Cutting perylene into fragments: lower bounds in the Hubbard model

The molecule is C₂₀H₁₂, with the SMILES c1cc2cccc3c4cccc5cccc(c(c1)c23)c54. Its 20 carbons, numbered in that order, have one π orbital each, and the 24 bonds are 1–2–…–18, 1–18, 3–19, 7–19, 8–20, 12–20, 16–20 and 17–19. The Hamiltonian is H = −t Σ hᵢⱼ + U Σ nᵢ↑nᵢ↓, where hᵢⱼ = Σσ (c†ᵢσ cⱼσ + h.c.) hops along a bond. Here t = 1 and U = 4, so energies are in units of t.

We bound E₀, the lowest energy of this finite lattice model with 20 π electrons, using interacting pieces of at most six atoms.

Bounds are rounded outwards (lower ones down, upper ones up), unless marked “about”. Gaps and percentages come from the printed numbers.

From above, the best determinant found, which breaks spin symmetry with |n↑ − n↓| up to 0.77, gives −11.037 and a matrix-product state of bond dimension 300 gives E₀ ≤ −13.380, with a hopping energy of −22.9. For a lower bound, put xᵢ = nᵢ − 1 and qᵢ = xᵢ²/2. Since Σxᵢ = 0, the on-site terms equal 4Σqᵢ. If H is cut into pieces, E₀ is at least the sum of their lowest eigenvalues, each taken over all electron numbers N and spins S (Anderson's bound).

Start with the stars (an atom and its neighbours). Each term is shared equally among those of the 20 pieces that contain it. Like pieces share a row.

piece | how many | N, S | energy ≥
−(1/2)(h₁₂ + h₂₃) + (4/3)(q₁ + q₂) + q₃ | 8 | 3, 1/2 | −0.8247
−(1/2)(h₁₂ + h₁,₁₈) + (4/3)(q₁ + q₂ + q₁₈) | 4 | 3, 1/2 | −0.7932
−(1/2)(h₂₃ + h₃₄ + h₃,₁₉) + (4/3)(q₂ + q₄) + q₃ + q₁₉ | 2 | 4, 1 | −1.1152
−(1/2)(h₃,₁₉ + h₇,₁₉ + h₁₇,₁₉) + q₃ + q₇ + q₁₇ + q₁₉ | 2 | 4, 1 | −1.1701
−(1/2)(h₆₇ + h₇₈ + h₇,₁₉) + (4/3)q₆ + q₇ + q₈ + q₁₉ | 4 | 4, 1 | −1.1430

So E₀ ≥ −8×0.8247 − 4×0.7932 − 2×1.1152 − 2×1.1701 − 4×1.1430 = −18.9130. The pieces' ground states disagree: ⟨h₆₇⟩ is 0.99 in {6, 7, 8, 19} but 1.32 in {5, 6, 7} (the symmetry-averaged trial state has 1.05), and ⟨q₁₉⟩ is 0.091 in {6, 7, 8, 19} but 0.187 in {3, 7, 17, 19} (the trial state has 0.137). Moving a little of a term to the piece where it contributes the higher energy raises the sum.

The next table tunes the shares, then adds a free-electron piece that spans the whole graph (its minimum is −Σ|one-electron levels|), and then lets overlapping pieces trade terms Sᵢ·Sⱼ, xᵢxⱼ and longer hops that cancel in the sum.

pieces | how many | atoms in each | equal | tuned | free piece | trades | gap/hopping energy | seconds
bonds | 24 | 2 | −32.09 | −32.01 | −23.70 | −23.70 | 45% | 1.5
stars | 20 | 3–4 | −18.92 | −16.50 | −16.50 | −16.29 | 13% | 3.8
connected triples | 36 | 3 | −21.07 | −19.29 | −18.62 | −18.60 | 23% | 4.3
hexagons | 5 | 6 | −16.97 | −16.93 | −16.71 | −16.69 | 14% | 7.7
connected sets of four | 64 | 4 | −21.08 | −16.00 | −16.00 | −15.54 | 9.4% | 21
bonds with all their neighbours | 24 | 4–6 | −18.52 | −15.59 | −15.59 | −15.00 | 7.1% | 40

For the bonds with all their neighbours, the three steps remove 57%, 0% and 11% of the equal shares' gap. The stars end above the hexagons, although the latter have up to six atoms. Without the free piece, the tuned bonds do worse than simply dropping U, which gives about −28.25.

Here is a whole certificate on the bonds with all their neighbours, with the shares from the column “tuned” rounded. Two pieces are left with no terms. Copies are images under the symmetries of H. A piece's slack is its mean in the symmetry-averaged trial state less its bound.

piece | copies | N, S | energy ≥ | slack
−0.15h₁₂ − 0.5h₂₃ − 0.4h₃₄ − 0.3h₃,₁₉ + 1.75q₂ + 2.1q₃ + 0.35q₄ + 0.1q₁₉ | 4 | 5, 1/2 | −0.856 | 0.133
−0.3h₁₂ − 0.2h₁,₁₈ − 0.1h₂₃ + q₁ + 0.95q₂ − 0.1q₃ + 0.3q₁₈ | 4 | 4, 0 | −0.441 | 0.053
−0.55h₁₂ − 0.8h₁,₁₈ − 0.25h₁₇,₁₈ + 3q₁ + 0.95q₂ − 0.25q₁₇ + 2.7q₁₈ | 4 | 3, 1/2 or 5, 1/2 | −1.102 | 0.138
−0.05(h₁₆,₁₇ + h₁₇,₁₈ + h₁₇,₁₉) + 0.25q₁₇ + 0.2q₁₈ | 4 | tie, 3 to 5 electrons | −0.107 | 0.031
−0.2(h₃,₁₉ + h₁₇,₁₉) − 0.5h₆₇ − 0.3h₇₈ − 0.6h₇,₁₉ + 0.6q₆ + 2.85q₇ − 0.05q₈ + 1.9q₁₉ | 4 | tie, 5 to 7 electrons | −1.107 | 0.179
−0.2(h₆₇ + h₈₉) − 0.3h₇₈ − 0.15(h₇,₁₉ + h₈,₂₀) + 0.2(q₆ + q₉) + 1.2(q₇ + q₈) | 2 | 6, 0 | −0.635 | 0.104

So E₀ ≥ −4×0.856 − 4×0.441 − 4×1.102 − 4×0.107 − 4×1.107 − 2×0.635 = −15.722. The slacks of all copies add up to 2.344, which is this certificate's gap up to rounding, and 31% of that lies in the piece on {3, 6, 7, 8, 17, 19} and its images. The best entry in the table of all the cuts gives −15.00 ≤ E₀ ≤ −13.380.